The best shape of cluster for the Hubbard model on the simple cubic lattice at n = 1

Spin-½ electrons move on an infinite three-dimensional lattice. The bond vectors, in the lattice basis, are (1,0,0), (0,1,0), (0,0,1). Each site has six bonds.

  H = −Σ_bonds t T_ij + Σ_sites (U/2) q_i²,

with T_ij = Σ_σ (c†_iσ c_jσ + h.c.) and q_i = n_i − 1. Here t = 1 and U = 16. There is n = 1 electron per site, and e is the ground-state energy per site.

Which of these clusters of four sites gives the highest lower bound on e? Sites are named by position, so 100 is the site at (1,0,0).
  (a) 000 001 010 101
  (b) 000 001 010 100
  (c) 000 001 010 011

Bounds are rounded outwards (lower ones down, upper ones up). Gaps come from the printed numbers.

Averaging a ground state over the lattice's symmetries keeps its energy and gives equivalent terms equal means. So if a cluster operator h has the same total coefficient, for each type of term, as one cell of H, then e = ⟨h⟩, which is at least the lowest level λ of h over all sectors of particle number and Sᶻ. Particle–hole symmetry makes a chemical potential unnecessary. A cluster's means refer to the lowest state of h, or to a mixture if there are several. A cell has three bonds, so with the sites numbered as listed, equal weights are:
cluster | bonds | shape | weight of a bond | of a site
(a) | 12 13 24 | path | 1 | 1/4
(b) | 12 13 14 | star | 1 | 1/4
(c) | 12 13 24 34 | 4-ring | 3/4 | 1/4

Upper bounds come from trial states. Uncorrelated sites, filled at random so as to minimize just the on-site terms, have energy 0. A Hartree–Fock state in a doubled cell (local spins up to 0.48, hardly any net spin) gives e ≤ −0.3619. Separate rods holding 2/3 of the bonds, in matrix-product states of bond dimension 50, give e ≤ −0.2759. A gap is the distance from a lower bound to −0.3619, relative to the energy 0.3619 gained over the uncorrelated sites.

N lists the particle numbers in one optimal mixture, with uncertified probabilities.
cluster | equal weights | optimized weights | gap | N | seconds
(a) | −1.9532 | −1.6331 | 351% | 4 | <0.1
(b) | −1.6273 | −1.2361 | 242% | 4 | <0.1
(c) | −1.3272 | −1.3272 | 267% | 4 | <0.1

Cluster (b) is best after optimization, while with equal weights (c) is best. More bonds do not settle it: (c) has 4, against 3 in (b). Reweighting helps (b) most, by 0.3912.

The weights of (a) round to
  h = −1.5 T_12 − 1.5(T_13 + T_24)/2 + 7.43(q_1² + q_2²)/2 + 0.57(q_3² + q_4²)/2.
With 0, 1, 2, … electrons the lowest levels are about 8.00, 2.67, −0.81, −1.28, −1.633, −1.28, −0.81, 2.67, 8.00. The proved minimum gives e ≥ −1.6331.

For (b), h is the sum over rows of the coefficient times the average of the operators.
operators | equal share | mean at equal shares (uncertified) | optimized coefficient, rounded
q_i², total 8:
  q_1² | 1/4 | 0.24 | 6.85
  q_2², q_3², q_4² | 3/4 | 0.10 | 1.15
The terms that leave no choice add −3(T_12 + T_13 + T_14)/3.
The levels are about 8.00, 0.72, −0.66, −0.96, −1.236, −0.96, −0.66, 0.72, 8.00. The proved minimum gives e ≥ −1.2361. Equal weights let ⟨q_1²⟩ exceed ⟨q_2²⟩ by 0.14, and the optimum brings both to about 0.14.

The gap 0.8742 of (b) splits among the terms of H by the difference of their uncertified means:
term | coefficient per site | mean in the bound | in the best trial state | part of the gap
T_ij | −3 | 0.7806 | 0.2342 | 1.639
q_i² | 8 | 0.1382 | 0.0426 | −0.765

Two shapes can share H, each adding its own λ. Pairing (b) with (a) or (c) gains nothing at this precision.

Result: −1.2361 ≤ e ≤ −0.3619, a gap of 242%. The lower bound comes from cluster (b), as worked above.

With U tripled, the optimized bounds become (a) −0.5657, (b) −0.3852 and (c) −0.5422, so the lead is unchanged.